Weighted clusters for the mixed-spin (1, 3/2) Heisenberg model on the PtS net

Spins 1 (A sites) and 3/2 (B sites) sit on the infinite PtS net (square-planar and tetrahedral sites). Its 3D cell has four sites (A1, A2, B1, B2), and B1(0,1,0) is B1 shifted by (0,1,0) cells. Each cell's eight bonds are equivalent, with J = 1: A1–B1, A1–B1(0,1,0), A1–B2, A1–B2(0,1,0), A2–B1, A2–B1(1,0,0), A2–B2(0,0,−1), A2–B2(1,0,−1).
H = Σ J Sᵢ·Sⱼ counts each bond once, with ħ = 1. Bound the ground-state energy per site, e.

Bounds are rounded outwards (lower ones down, upper ones up), and a tiny safety margin can shift even round values. Gaps and percentages come from the printed numbers.

Let c be the mean of ⟨S·S⟩ over the bonds. Then e = 2c. Adding angular momenta shows 4c ≥ −7 on a four-arm star (A1, B1, B2, B1(0,1,0), B2(0,1,0)). Multiplying by 0.5 gives e ≥ −3.5000.

Any state bounds e from above. These repeat a unit along the given cell vectors, perhaps with commuting or disjoint gates on top, so that interval arithmetic can evaluate them on the infinite lattice.
optimized unit | repeated by | e ≤
four unentangled spins | (1,0,0) (0,1,0) (0,0,1) | −3 + 10⁻⁶
four spins with 8 commuting gates exp(−iθSᶻSᶻ), one a bond, in local axes | (1,0,0) (0,1,0) (0,0,1) | −3.3145
one 8-site cluster | (1,1,0) (1,0,−1) (1,−1,0) | −3.1964
one 8-site cluster joined by four 2-site gates | (1,1,0) (1,−1,0) (0,0,1) | −3.2858

For Anderson's cluster bound, spread one cell's total coupling, 8 for c, over the matching terms in a cluster, to make an operator W. Averaged over its symmetry copies, ⟨W⟩ = 4e in the ground state, so e ≥ λ/4 for its lowest eigenvalue λ. The weights can be tuned, and other terms added with weights that cancel over equivalent places, since neither changes that average. These are six of 41 clusters tried with tuned weights, each the best trade-off of bound and simplicity in its size range, except VI, picked as a weaker contrast:
I, A1 with two of its four neighbours: A1, B1, B1(0,1,0)
II, A1 with three of its four neighbours: A1, B1, B1(0,1,0), B2
III, A1 with its four neighbours: A1, B1, B2, B1(0,1,0), B2(0,1,0)
IV, A1 with its four neighbours and two further sites: A1, B1, B2, B1(0,1,0), B2(0,1,0), A1(0,1,0), A1(0,−1,0)
V, a square with four of its eight neighbours: A1, B1, A1(0,−1,0), B2, B1(0,1,0), B1(0,−1,0), B2(0,1,0), B2(0,−1,0)
VI, a square with four of its eight neighbours: A1, B1, A1(0,−1,0), B2, A2, A2(−1,0,0), A2(0,0,1), A2(−1,0,1)

The table has certified lower bounds on e, with the number of free weights in brackets. The gap is from a row's best bound to the best trial state's energy, relative to that energy's magnitude, 3.3145.
cluster | sites | bonds | equal weights | tuned weights | added pair terms | added four-site terms | gap | seconds
I | 3 | 2 | −4.0001 | none free | none free | not run | 21% | <0.1
II | 4 | 3 | −3.6667 | −3.6667 (2) | −3.6667 (4) | none free | 11% | <0.1
III | 5 | 4 | −3.5001 | none free | none free | none free | 5.6% | 0.1
IV | 7 | 8 | −3.6898 | −3.5001 (1) | −3.5001 (2) | none free | 5.6% | 0.6
V | 8 | 8 | −3.4821 | −3.4811 (1) | −3.4811 (4) | not run | 5.0% | 2
VI | 8 | 8 | −3.6935 | −3.6822 (1) | −3.6822 (4) | −3.6821 (6) | 11% | 0.9
On V, tuned weights close 0.60% of the gap from −3.4821 and added pair terms none. The 7 sites of IV beat the 8 of VI by 0.182.

Number the sites of III from 1 to 5. Equal weights put 2 for c on 1–2, 1–3, 1–4, 1–5. For total Sᶻ = 3, 4, 5, 6, 7, W's lowest levels are −14.0000, −14.0000, −14.0000, −2.0000, 12.0000, and no other sector goes below the least of them. Interval Cholesky factorization proves W ≥ −14.0001, so e ≥ −3.5001.

The best lower bound is the table's entry for V with tuned weights, whose certificate isn't printed. So −3.4811 ≤ e ≤ −3.3145, which is 0.3145 to 0.4811 below the unentangled state's −3. Quantum Monte Carlo on 1024 sites at temperature 1/20 gives an uncertified −3.3641 ± 0.0005, 70% of the way from the lower bound to the upper.